Gap at charge neutrality of a Dirac cone in a hexagonal superlattice with plane group p3

In the infinite plane, H = σ·p + U + mσz with p = −i∇ and

U = 0.2 C₁ + 0.2 C₂ + 0.1 C₃ − 0.2 C₄
m = 0.3
C₁ = cos x + cos y + cos(x − y)
C₂ = sin x − sin y − sin(x − y)
C₃ = cos(2x − y) + cos(x − 2y) + cos(x + y)
C₄ = sin(2x − y) − sin(x − 2y) − sin(x + y)

The coordinates are the phases of the reciprocal basis vectors b₁ and b₂, the second anticlockwise of the first, and energies are in units of ħ|b₁| times the cone's velocity. Reciprocal vectors G = (h, j) have integer entries, and |G|² = h² + hj + j². Number the bands in order as …, −1, 1, …, continuing from the bare cones. Bound Δ = min E₁(k) − max E₋₁(k).

Bounds, including those on ‖W‖ and |k| below, are rounded outwards (lower ones down, upper ones up). Percentages and bounds on Δ come from the printed numbers.

Subdivision bounds the two entries of W = U + mσz: −0.48 ≤ 0.3 + 0.2 C₁ + 0.2 C₂ + 0.1 C₃ − 0.2 C₄ ≤ 1.21 and −1.08 ≤ −0.3 + 0.2 C₁ + 0.2 C₂ + 0.1 C₃ − 0.2 C₄ ≤ 0.61. So ‖W‖ ≤ 1.21.

H has no lowest level, so a truncated matrix A gives no bound by itself. In the window |E| < 0.54, and for |k| ≤ 0.578, an omitted wave keeps a margin d = |G| − 0.578 − 1.21 − 0.54. If every d is positive, the omitted block of H − E has an inverse between ±1/d, even while W is being switched on. So by the Schur complement, with N states kept, bands −1 and 1 lie between levels N/2 and N/2 + 1 of A − R and the same levels of A + R, where R = Σ W|p⟩⟨p|W/d over the omitted states. A bound counts only if it falls inside the window. Where a coarse search puts the edges:

states | least d | E₋₁ at Γ, in A | certified | E₁ at Γ, in A | certified
14 | (√3 − 0.578) − 1.75 ≈ −0.60 | −0.2507 | no bound | 0.2170 | no bound
38 | (√7 − 0.578) − 1.75 ≈ 0.32 | −0.2264 | [−0.251, −0.195] | 0.2105 | [0.182, 0.233]
86 | (√13 − 0.578) − 1.75 ≈ 1.28 | −0.22379 | [−0.22394, −0.22364] | 0.20793 | [0.20782, 0.20804]

In A, E₋₁ is too low with 14 or 38 states, and E₁ is too high with 14 or 38 states. The lattice's symmetries, with the spin turned to match, leave 1/3 of the zone, a polygon with corners Γ = (0, 0), M′ = (1/2, −1/2), M = (0, 1/2), K′ = (2/3, −1/3) and K = (1/3, 1/3).

k | bare cones | E₋₁ | E₁
Γ | 0, 0 | [−0.224, −0.223] | [0.207, 0.209]
M′ | −0.50, 0.50 | [−0.416, −0.413] | [0.394, 0.397]
K | −0.58, 0.58 | [−0.469, −0.465] | [0.426, 0.428]
K′ | −0.58, 0.58 | [−0.410, −0.407] | [0.402, 0.405]

A is affine in k. On a triangle, the top Ritz value of A + R in the centre's states up to band −1 is convex, and so greatest at a corner. Six triangles give E₋₁ ≤ −0.157:

corners | top Ritz value there
Γ, M, (1/6, 1/6) | −0.157, −0.389, −0.315
Γ, (1/3, −1/6), K | −0.157, −0.277, −0.414
Γ, M′, (1/3, −1/6) | −0.157, −0.386, −0.310
(1/6, 1/6), M, K | −0.313, −0.396, −0.454
(1/3, −1/6), M′, K′ | −0.307, −0.393, −0.390
(1/3, −1/6), K′, K | −0.295, −0.365, −0.387

For E₁, add to A − R a large multiple of the projector on the centre's states up to band −1. By its rank, the least eigenvalue is still at most the level that bounds E₁. That is concave, and so least at a corner. Six triangles give E₁ ≥ 0.140:

corners | least eigenvalue there
Γ, M, (1/6, 1/6) | 0.140, 0.371, 0.299
Γ, (1/3, −1/6), K | 0.141, 0.262, 0.373
Γ, M′, (1/3, −1/6) | 0.141, 0.369, 0.295
(1/6, 1/6), M, K | 0.297, 0.377, 0.413
(1/3, −1/6), M′, K′ | 0.293, 0.375, 0.387
(1/3, −1/6), K′, K | 0.281, 0.363, 0.352

Conversely, E₋₁ ≥ −0.22394 at Γ and E₁ ≤ 0.20804 there too, so Δ ≤ 0.43198. The slack is the distance to that, as a share of its size. Now bisect the worst cell repeatedly, each half keeping its parent's bound if that is better.

triangles | max E₋₁ ≤ | min E₁ ≥ | Δ ≥ | slack | time
6 + 6 | −0.157 | 0.140 | 0.297 | 31% | 0.2 s
24 + 24 | −0.2219 | 0.2061 | 0.4280 | 0.92% | 0.8 s
100 + 100 | −0.22364 | 0.20782 | 0.43146 | 0.12% | 3.2 s

So 0.43146 ≤ Δ ≤ 0.43198. Discarding the cells whose bounds rule them out puts the maximum within 0.037 of Γ and the minimum within 0.037 of Γ, up to symmetry.